Rotational levels of ²⁷Al³⁵Cl⁺ up to J = 80

For the ²Σ⁺ state of ²⁷Al³⁵Cl⁺, with electron spin ignored, let ρ = r/(2.03 Å) > 0 be the scaled bond length and z = 1 − 1/ρ. At rotational quantum number J, in cm⁻¹,

H_J = 0.2686(−d²/dρ² + J(J + 1)/ρ²) + V, V = 340500z² − 389000z³ − 873000z⁴ − 2952000z⁵ + 24000000z⁶.

The constant B = 0.2686 belongs to the reduced mass 15.23 u. V was fitted to CCSD(T)/def2-TZVPP energies from 1.82 to 2.39 Å (rms error 5 cm⁻¹ about its unrounded minimum) and made to keep a single well outside that range; the rounded numbers define H_J.

Bound the lowest eigenvalue E(J) for J ≤ 80, and the rotational constant B₀ = 0.2686⟨1/ρ²⟩ of the J = 0 state. All claims are about this model, not about experiment.

Bounds, including the coefficients of linear ones, the range of B₀'s percentage change and any figure marked "at least", are rounded outwards (lower ones down, upper ones up). Gaps and percentages come from the printed numbers.

By Sturm's theorem V ≥ 236360(z − 0.00035)² − 0.1 for all z < 1. The right side is Kratzer's potential, 236360/ρ² − 472554.5/ρ + 236194.5. Its 1/ρ² term joins the centrifugal one, leaving a Coulomb problem at any J. With g = 236360/0.2686 = 879970.216 and n = ½ + √(g + (J + ½)²),

E(J) ≥ 236360·0.99965²·(1 − g/n²) − 0.1.

At J = 0, n = 938.567410 and E ≥ 251.5; at J = 80, n = 942.014984 and E ≥ 1975.3. The curve 235000z², also under V and with its own g = 874906.925, gives a lower bound β on the next level when n is raised by 1.

Trial functions ρ^p exp(−bρ) have rational moments. For J = 0 take p = 1121.9 and b = 1120, so that (2243.8 − k)⟨zᵏ⁺¹⟩ = (3.8 − 2k)⟨zᵏ⟩ + k⟨zᵏ⁻¹⟩ and ⟨z⟩ = 0.00169, ⟨z²⟩ = 0.000447230, ⟨z³⟩ = 1.47×10⁻⁶, ⟨z⁴⟩ = 5.97×10⁻⁷, ⟨z⁵⟩ = 1.51×10⁻⁹ and ⟨z⁶⟩ = 1.33×10⁻⁹. The kinetic energy is 0.2686·1120²/2242.8 = 150.228 and ⟨V⟩ = 152.282 − 0.572 − 0.521 − 0.004 + 0.032. The sum ε, rounded up below, is an upper bound, and with the variance σ² Temple's lower bound is ε − σ²/(β − ε).

J | Kratzer's bound | p | b | ε | σ² | β | Temple's bound
0 | 251.5 | 1121.9 | 1120 | 301.45 | 85.8 | 751.9 | 301.25
20 | 364.0 | 1122.25 | 1120 | 413.90 | 85.6 | 864.1 | 413.70
40 | 690.2 | 1120.3 | 1117 | 740.11 | 87.0 | 1189.5 | 739.90
60 | 1228.3 | 1118.1 | 1113 | 1278.82 | 88.6 | 1726.2 | 1278.62
80 | 1975.3 | 1114.6 | 1107 | 2027.98 | 91.2 | 2471.4 | 2027.76

At J = 80 the gap between the bounds, relative to the rotational energy 1727, is 3.1% with Kratzer's curve (200 ms) and 0.013% with Temple's (70 ms, given β). Mixing in the powers ρ^(p−2) to ρ^(p+2) gives [2027.92294, 2027.92308], or 8.1×10⁻⁶% (5 ms, given β, p and b), and with ρ^(p−4) to ρ^(p+4) the gap is 5.8×10⁻⁸% (7 ms). Those nine functions give 301.395953 ≤ E(0) ≤ 301.395954, 413.843880 ≤ E(20) ≤ 413.843881, 740.051534 ≤ E(40) ≤ 740.051535, 1278.768870 ≤ E(60) ≤ 1278.768871 and 2027.923054 ≤ E(80) ≤ 2027.923055.

H_J is linear in λ = J(J + 1), so E is a minimum of linear functions and concave in λ. It lies above the chord from λ = 0 to 6480, and below the line given by the J = 0 trial function, whose ⟨1/ρ²⟩ is 2240²/(2243.8·2242.8). For all 81 values of J at once,

301.395 + 0.266439λ ≤ E(J) ≤ 301.45 + 0.267811λ.

At J = 40 (λ = 1640) this reads 738.35496 ≤ E ≤ 740.66004. The chord loses 1.7 there, against 50 for Kratzer's curve.

B₀ is the slope at λ = 0, so it lies between the slopes of the chords on either side. The operator is just as well defined for the unphysical λ = ±¼. Thirteen functions give E ≥ 301.328998184 at λ = −¼, E ≤ 301.395953880 at 0 and E ≥ 301.462909547 at ¼, so 0.26782266 ≤ B₀ ≤ 0.26782279. Zero-point motion thus changes the rotational constant of ²⁷Al³⁵Cl⁺ by −0.2895% to −0.2893%. Dunham's first-order estimate, with ω = 2√(0.2686·340500) and a₁ = −389000/340500 − 2, is B + 3B²(1 + a₁)/ω = 0.2678333, too high by at least 1.0×10⁻⁵.

Concavity also makes the rigid rotor E(0) + B₀λ an upper bound. Its certified excess, beside the usual centrifugal estimate (0.2686²/340500)λ², is:

J | excess | estimate
20 | [0.037589, 0.037646] | 0.037376
40 | [0.57358, 0.57380] | 0.56988
60 | [2.85801, 2.85850] | 2.8383
80 | [8.96373, 8.96458] | 8.8970

At J = 80 the estimate is too low by at least 0.066.

Gaps and ratios use the printed bounds unless stated. Intermediate decimals and uncertified values are each rounded from full precision.